A particle in a polyiamond of 18 triangles

·· ▲A ▼B ▲C ·· ··
▲D ▼E ▲F ▼G ▲H ▼I
▼J ▲K ▼L ▲M ▼N ▲O
·· ▼P ▲Q ▼R ·· ··

These equilateral triangles of side 1 are joined along their common edges. Bound the lowest eigenvalue λ₁ of the continuum −∇² with hard walls. Where is the particle?

Bounds are rounded outwards (lower ones down, upper ones up), and the tabulated levels μ are rounded down. Gaps come from the printed bounds.

The area is 9√3/2, so Faber–Krahn gives λ₁ ≥ 2.331. Along the three lattice directions, chord lengths ℓ are at most (3, 3, 3) in D, E, F, G, H, J, K, L, M and N; (3, 3, 2) in A, B, C, P, Q and R; (3, 3, 1) in I and O. Each chord costs at least π²/ℓ², |∇ψ|² is 2/3 of the three squared derivatives' sum, and no triangle has a smaller Σ1/ℓ² than the first, so λ₁ ≥ (2π²/3)(1/9 + 1/9 + 1/9) ≥ 2.193.

Crouzeix–Raviart functions are linear on each triangle and match only at edge midpoints. Their lowest level μ obeys μu = 16u − 4s, where s sums u over the other edges of an edge's two triangles. By Collatz–Wielandt, the largest s/u for any positive u on the 21 inner edges bounds μ from below:

edge | u | s | s/u ≤
AB | 13 | 28 + 15 = 43 | 3.308
AE | 28 | 13 + 29 + 54 = 96 | 3.429
BC | 15 | 13 + 37 = 50 | 3.334
CG | 37 | 15 + 61 + 51 = 127 | 3.433
DE | 29 | 28 + 17 + 54 = 99 | 3.414
DJ | 17 | 29 + 29 = 58 | 3.412
EF | 54 | 28 + 29 + 61 + 67 = 185 | 3.426
FG | 61 | 37 + 54 + 67 + 51 = 209 | 3.427
FL | 67 | 54 + 61 + 54 + 61 = 230 | 3.433
GH | 51 | 37 + 61 + 29 + 47 = 174 | 3.412
HI | 29 | 51 + 47 = 98 | 3.380
HN | 47 | 51 + 29 + 51 + 29 = 160 | 3.405
JK | 29 | 17 + 54 + 28 = 99 | 3.414
KL | 54 | 67 + 29 + 28 + 61 = 185 | 3.426
KP | 28 | 29 + 54 + 13 = 96 | 3.429
LM | 61 | 67 + 54 + 51 + 37 = 209 | 3.427
MN | 51 | 47 + 61 + 37 + 29 = 174 | 3.412
MR | 37 | 61 + 51 + 15 = 127 | 3.433
NO | 29 | 47 + 51 = 98 | 3.380
PQ | 13 | 28 + 15 = 43 | 3.308
QR | 15 | 37 + 13 = 50 | 3.334

So μ ≥ 16 − 4×230/67 = 152/67, from FL. Liu's bound 1/λ₁ ≤ 1/μ + (0.1893h)² allows for what such functions miss on triangles of side h. With h = 1 it gives λ₁ ≥ 2.098. From above, take a continuous piecewise linear ψ with these values on the lattice with h = 1/2, where dots lie on the wall:

         ·   ·   ·
       ·   5   5   ·
     ·   8  12   9   ·   ·   ·
   ·   9  16  16  11   4   ·
 ·   7  15  19  16   9   ·
   ·   9  16  16  11   4   ·
     ·   8  12   9   ·   ·   ·
       ·   5   5   ·
         ·   ·   ·

With Σψ² = 3110 and Σψψ′ = 7826 over neighbouring pairs, λ₁ ≤ 32(9330 − 7826)/(9330 + 7826) ≤ 2.806. On finer meshes, the same two methods give:

h | edges | μ | lower | upper | gap/upper | time
1/2 | 96 | 2.5344 | 2.478 | 2.799 | 11% | 10 ms
1/4 | 408 | 2.5988 | 2.583 | 2.679 | 3.6% | 20 ms
1/8 | 1680 | 2.619 | 2.615 | 2.645 | 1.1% | 30 ms
1/16 | 6816 | 2.6263 | 2.6253 | 2.6342 | 0.34% | 0.2 s (also bounding λ₂ to λ₅)

Given λ₂ ≥ 6.11 from the last mesh, Lehmann–Goerisch with 1529 quartic functions narrows this to 2.629689 ≤ λ₁ ≤ 2.629711.

From the largest down, the probabilities in the best trial state, and in brackets those of the Crouzeix–Raviart eigenvector at h = 1 (both uncertified), are F 18.5% (16.7%), L 18.5% (16.7%), G 10.2% (11.3%), M 10.2% (11.3%), E 8.1% (6.8%), K 8.1% (6.8%), H 5.3% (8.1%), N 5.3% (8.1%), D 2.6% (1.7%), J 2.6% (1.7%), C 2.0% (2.3%), R 2.0% (2.3%) and the other six together 6.5% (6.2%). As rounded, they add up to 99.9% (100.0%).